Energy bounds for the spin-½ XX–Ising chain with Thue–Morse bonds

An infinite chain has spins Sₙ of length ½ (ħ = 1). A bond of type A adds 0.75 (SˣₙSˣₙ₊₁ + SʸₙSʸₙ₊₁) to H, and one of type B adds SᶻₙSᶻₙ₊₁. The letters are those of the infinite word that A → AB, B → BA generates. Bound the ground-state energy per site, e.

Bounds are rounded outwards (lower ones down, upper ones up). Gaps come from the printed bounds.

The word begins ABBABAABBAABABBABAABABBA. The letter counts transform by [[1, 1], [1, 1]], with leading eigenvalue 2, so A and B have frequencies 1/2 and 1/2. Counting longer words in the substituted ones gives theirs likewise. Share each term equally among the windows of three spins that hold it. H is the sum of the windows' operators, so e is at least the mean of their lowest levels.

bonds | frequency | operator | lowest level
AA | 1/6 | 0.375 (Sˣ₁Sˣ₂ + Sʸ₁Sʸ₂) + 0.375 (Sˣ₂Sˣ₃ + Sʸ₂Sʸ₃) | −3√2/16 ≈ −0.2652
AB | 1/3 | 0.375 (Sˣ₁Sˣ₂ + Sʸ₁Sʸ₂) + 0.5 Sᶻ₂Sᶻ₃ | −√13/16 ≈ −0.2253
BA | 1/3 | 0.5 Sᶻ₁Sᶻ₂ + 0.375 (Sˣ₂Sˣ₃ + Sʸ₂Sʸ₃) | −√13/16 ≈ −0.2253
BB | 1/6 | 0.5 Sᶻ₁Sᶻ₂ + 0.5 Sᶻ₂Sᶻ₃ | −0.25

So e ≥ −0.2361.

On four spins equal shares give −0.2350. Shares may depend on the word, if they still add up along the chain. These optimized and rounded ones do better:

bonds | frequency | operator | lowest level
AAB | 1/6 | 0.2 (Sˣ₁Sˣ₂ + Sʸ₁Sʸ₂) + 0.4 (Sˣ₂Sˣ₃ + Sʸ₂Sʸ₃) + 0.3 Sᶻ₃Sᶻ₄ | −(6 + √17)/40 ≈ −0.2531
ABA | 1/6 | 0.2 (Sˣ₁Sˣ₂ + Sʸ₁Sʸ₂) + 0.4 Sᶻ₂Sᶻ₃ + 0.25 (Sˣ₃Sˣ₄ + Sʸ₃Sʸ₄) | −√97/40 ≈ −0.2462
ABB | 1/6 | 0.2 (Sˣ₁Sˣ₂ + Sʸ₁Sʸ₂) + 0.7 Sᶻ₂Sᶻ₃ | −√65/40 ≈ −0.2016
BAA | 1/6 | 0.3 Sᶻ₁Sᶻ₂ + 0.3 (Sˣ₂Sˣ₃ + Sʸ₂Sʸ₃) + 0.15 (Sˣ₃Sˣ₄ + Sʸ₃Sʸ₄) | −0.2011
BAB | 1/6 | 0.3 Sᶻ₁Sᶻ₂ + 0.3 (Sˣ₂Sˣ₃ + Sʸ₂Sʸ₃) + 0.3 Sᶻ₃Sᶻ₄ | −3√2/20 ≈ −0.2121
BBA | 1/6 | 0.7 Sᶻ₂Sᶻ₃ + 0.25 (Sˣ₃Sˣ₄ + Sʸ₃Sʸ₄) | −√74/40 ≈ −0.2151

So e ≥ −0.2216.

On five spins equal shares give −0.2251. These optimized and rounded ones do better:

bonds | frequency | operator | lowest level
AABA | 1/12 | 0.2 (Sˣ₁Sˣ₂ + Sʸ₁Sʸ₂) + 0.45 (Sˣ₂Sˣ₃ + Sʸ₂Sʸ₃) + 0.5 Sᶻ₃Sᶻ₄ + 0.1 (Sˣ₄Sˣ₅ + Sʸ₄Sʸ₅) | −0.3293
AABB | 1/12 | 0.2 (Sˣ₁Sˣ₂ + Sʸ₁Sʸ₂) + 0.55 (Sˣ₂Sˣ₃ + Sʸ₂Sʸ₃) + Sᶻ₃Sᶻ₄ | −0.4211
ABAA | 1/12 | 0.1 (Sˣ₁Sˣ₂ + Sʸ₁Sʸ₂) + 0.5 Sᶻ₂Sᶻ₃ + 0.45 (Sˣ₃Sˣ₄ + Sʸ₃Sʸ₄) + 0.2 (Sˣ₄Sˣ₅ + Sʸ₄Sʸ₅) | −0.3293
ABAB | 1/12 | 0.1 (Sˣ₁Sˣ₂ + Sʸ₁Sʸ₂) + 0.3 Sᶻ₂Sᶻ₃ + 0.3 (Sˣ₃Sˣ₄ + Sʸ₃Sʸ₄) + 0.2 Sᶻ₄Sᶻ₅ | −0.225
ABBA | 1/6 | 0 | 0
BAAB | 1/6 | 0 | 0
BABA | 1/12 | 0.2 Sᶻ₁Sᶻ₂ + 0.25 (Sˣ₂Sˣ₃ + Sʸ₂Sʸ₃) + 0.3 Sᶻ₃Sᶻ₄ + 0.1 (Sˣ₄Sˣ₅ + Sʸ₄Sʸ₅) | −(2 + √38)/40 ≈ −0.2041
BABB | 1/12 | 0.2 Sᶻ₁Sᶻ₂ + 0.35 (Sˣ₂Sˣ₃ + Sʸ₂Sʸ₃) + 0.8 Sᶻ₃Sᶻ₄ | −√149/40 ≈ −0.3052
BBAA | 1/12 | Sᶻ₂Sᶻ₃ + 0.55 (Sˣ₃Sˣ₄ + Sʸ₃Sʸ₄) + 0.2 (Sˣ₄Sˣ₅ + Sʸ₄Sʸ₅) | −0.4211
BBAB | 1/12 | 0.8 Sᶻ₂Sᶻ₃ + 0.4 (Sˣ₃Sˣ₄ + Sʸ₃Sʸ₄) + 0.2 Sᶻ₄Sᶻ₅ | −√41/20 ≈ −0.3202

So e ≥ −0.2130.

From above, cut the chain into blocks in symmetrized ground states, so that cut bonds average to zero. For example, open blocks have ground energies −0.375 for A, −0.250 for B, −0.706 for AAB, −0.791 for ABA, −0.701 for ABB and −0.625 for BAB. Optimized cuts give e ≤ −0.156 for blocks of up to 2 spins, −0.176 for 4, −0.187 for 6, −0.192 for 8, −0.195 for 10, −0.19839 for 12 and −0.1988 for 14. With up to six, the main blocks are BABAA (25% of the spins), ABBAA (19%) and AABB (16%). After 10 substitutions A and B become blocks of 1024 and 1024 spins that tile the chain with the frequencies of A and B. On them, matrix-product states of bond dimension 16 have energies of at most −211.645 and −211.636, so the mean energy over the mean length gives e ≤ −0.20668.

In the optimized lower bounds below, each window may pass to the next any operator on their common spins, which can beat the shares printed above. A gap is the distance to −0.20668, as a fraction of |e| ≈ 0.20668.

spins | words | equal shares | gap | optimized | gap | time
3 | 4 | −0.2361 | 14% | −0.2361 | 14% | 0.09 s
4 | 6 | −0.2350 | 14% | −0.219 | 6.0% | 0.3 s
5 | 10 | −0.2251 | 8.9% | −0.2113 | 2.2% | 0.8 s
6 | 12 | −0.223 | 7.9% | −0.20699 | 0.15% | 2 s

Hence −0.20699 ≤ e ≤ −0.20668. The lower bound comes from the optimized windows of six spins in this table, by a separate certificate that is not printed.